A Coulomb centre in an anisotropic trap

(a) A particle in three dimensions has H = p₁² + p₂² + p₃² − 2/r + x²/4 + y², with ħ = 1 and momenta p₁, p₂, p₃ along x, y, z. Enclose its lowest energy E₀.
(b) As in (a), with H = p₁² + p₂² + p₃² − 2/r + x²/4 + y² + z²/16.
(c) As in (a), with H = p₁² + p₂² + p₃² − 2/r + x²/4 + y² + z².

Bounds are rounded outwards (lower ones down, upper ones up). Gaps and percentages come from the rounded numbers as printed.

(a) Split the coefficient of pᵢ² as sᵢ² + tᵢ². Expanding Σ‖(sᵢ∂ᵢ + κxᵢ/r)ψ‖² ≥ 0 gives Σsᵢ²pᵢ² ≥ (κ/r)Σsᵢ(1 − xᵢ²/r²) − κ², and the last sum is at least that of the two smallest sᵢ, so κ can be set to cancel the Coulomb term. The rest of each kinetic term goes to the trap, as t²p² + w²x² ≥ tw.

All of the kinetic energy: s = (1, 1, 1) needs κ = 2/(1 + 1) = 1, so E₀ ≥ −1.

One share for all axes: s = (12/13, 12/13, 12/13) leaves t = (5/13, 5/13, 5/13), and needs κ = 2/(12/13 + 12/13) = 13/12, so E₀ ≥ −169/144 + 5/26 + 5/13 = −1117/1872 > −0.597.

A share for each axis: s = (24/25, 4/5, 1) leaves t = (7/25, 3/5, 0), and needs κ = 2/(4/5 + 24/25) = 25/22, so E₀ ≥ −625/484 + 7/50 + 3/5 = −6671/12100 > −0.552.

A radial state sees the averages over the axes, (−∇² + V) with V = 5r²/12 − 2/r; call the bracket's lowest level ε. Take ψ = (1 + 3r/2)φ with φ = e^(−2r), so that ψ′/φ = −3r − 1/2. Averaging over the normalized φ², ⟨rⁿ⁺¹⟩/⟨rⁿ⟩ = (n + 3)/4, so ⟨1/r⟩ = 2, ⟨r⟩ = 3/4, ⟨r²⟩ = 3/4, ⟨r³⟩ = 15/16 and ⟨r⁴⟩ = 45/32. Then
  norm = ⟨9r²/4 + 3r + 1⟩ = 27/16 + 9/4 + 1 = 79/16
  kinetic = ⟨9r² + 3r + 1/4⟩ = 27/4 + 9/4 + 1/4 = 37/4
  potential = ⟨15r⁴/16 + 5r³/4 + 5r²/12 − 9r/2 − 6 − 2/r⟩ = 675/512 + 75/64 + 5/16 − 27/8 − 6 − 4 = −5413/512
and ε ≤ (37/4 − 5413/512)/(79/16) = −677/2528 < −0.267. Hence E₀ ≤ ε ≤ −677/2528 < −0.267.

So −0.552 ≤ E₀ ≤ −0.267, a gap of 16% of the kinetic energy (1.78). Numerically (uncertified) E₀ ≈ −0.3453. On the same scale the lower bounds −1.000, −0.597 and −0.552 miss it by 37%, 14% and 12%, and the upper by 4.4%.

(b) All of the kinetic energy: s = (1, 1, 1) needs κ = 2/(1 + 1) = 1, so E₀ ≥ −1.

One share for all axes: s = (12/13, 12/13, 12/13) leaves t = (5/13, 5/13, 5/13), and needs κ = 2/(12/13 + 12/13) = 13/12, so E₀ ≥ −169/144 + 5/26 + 5/13 + 5/52 = −937/1872 > −0.501.

A share for each axis: s = (12/13, 4/5, 12/13) leaves t = (5/13, 3/5, 5/13), and needs κ = 2/(4/5 + 12/13) = 65/56, so E₀ ≥ −4225/3136 + 5/26 + 3/5 + 5/52 > −0.459.

A radial state sees the averages over the axes, (−∇² + V) with V = 7r²/16 − 2/r; call the bracket's lowest level ε. Take ψ = (1 + 4r/3)φ with φ = e^(−2r), so that ψ′/φ = −8r/3 − 2/3. Averaging over the normalized φ², ⟨rⁿ⁺¹⟩/⟨rⁿ⟩ = (n + 3)/4, so ⟨1/r⟩ = 2, ⟨r⟩ = 3/4, ⟨r²⟩ = 3/4, ⟨r³⟩ = 15/16 and ⟨r⁴⟩ = 45/32. Then
  norm = ⟨16r²/9 + 8r/3 + 1⟩ = 4/3 + 2 + 1 = 13/3
  kinetic = ⟨64r²/9 + 32r/9 + 4/9⟩ = 16/3 + 8/3 + 4/9 = 76/9
  potential = ⟨7r⁴/9 + 7r³/6 + 7r²/16 − 32r/9 − 16/3 − 2/r⟩ = 35/32 + 35/32 + 21/64 − 8/3 − 16/3 − 4 = −607/64
and ε ≤ (76/9 − 607/64)/(13/3) = −599/2496 < −0.239. Hence E₀ ≤ ε ≤ −599/2496 < −0.239.

So −0.459 ≤ E₀ ≤ −0.239, a gap of 12% of the kinetic energy (1.83). Numerically (uncertified) E₀ ≈ −0.3066. On the same scale the lower bounds −1.000, −0.501 and −0.459 miss it by 38%, 11% and 8.3%, and the upper by 3.7%.

(c) All of the kinetic energy: s = (1, 1, 1) needs κ = 2/(1 + 1) = 1, so E₀ ≥ −1.

One share for all axes: s = (4/5, 4/5, 4/5) leaves t = (3/5, 3/5, 3/5), and needs κ = 2/(4/5 + 4/5) = 5/4, so E₀ ≥ −25/16 + 3/10 + 3/5 + 3/5 = −1/16 > −0.063.

A radial state sees the averages over the axes, (−∇² + V) with V = 3r²/4 − 2/r; call the bracket's lowest level ε. Take ψ = (1 + 7r/3)φ with φ = e^(−7r/3), so that ψ′/φ = −49r/9. Averaging over the normalized φ², ⟨rⁿ⁺¹⟩/⟨rⁿ⟩ = 3(n + 3)/14, so ⟨1/r⟩ = 7/3, ⟨r⟩ = 9/14, ⟨r²⟩ = 27/49, ⟨r³⟩ = 405/686 and ⟨r⁴⟩ = 3645/4802. Then
  norm = ⟨49r²/9 + 14r/3 + 1⟩ = 3 + 3 + 1 = 7
  kinetic = ⟨2401r²/81⟩ = 49/3
  potential = ⟨49r⁴/12 + 7r³/2 + 3r²/4 − 98r/9 − 28/3 − 2/r⟩ = 1215/392 + 405/196 + 81/196 − 7 − 28/3 − 14/3 = −6045/392
and ε ≤ (49/3 − 6045/392)/7 = 1073/8232 < 0.131. Hence E₀ ≤ ε ≤ 1073/8232 < 0.131.

So −0.063 ≤ E₀ ≤ 0.131, a gap of 8.7% of the kinetic energy (2.24). Numerically (uncertified) E₀ ≈ 0.0820. On the same scale the lower bounds −1.000 and −0.063 miss it by 48% and 6.5%, and the upper by 2.2%.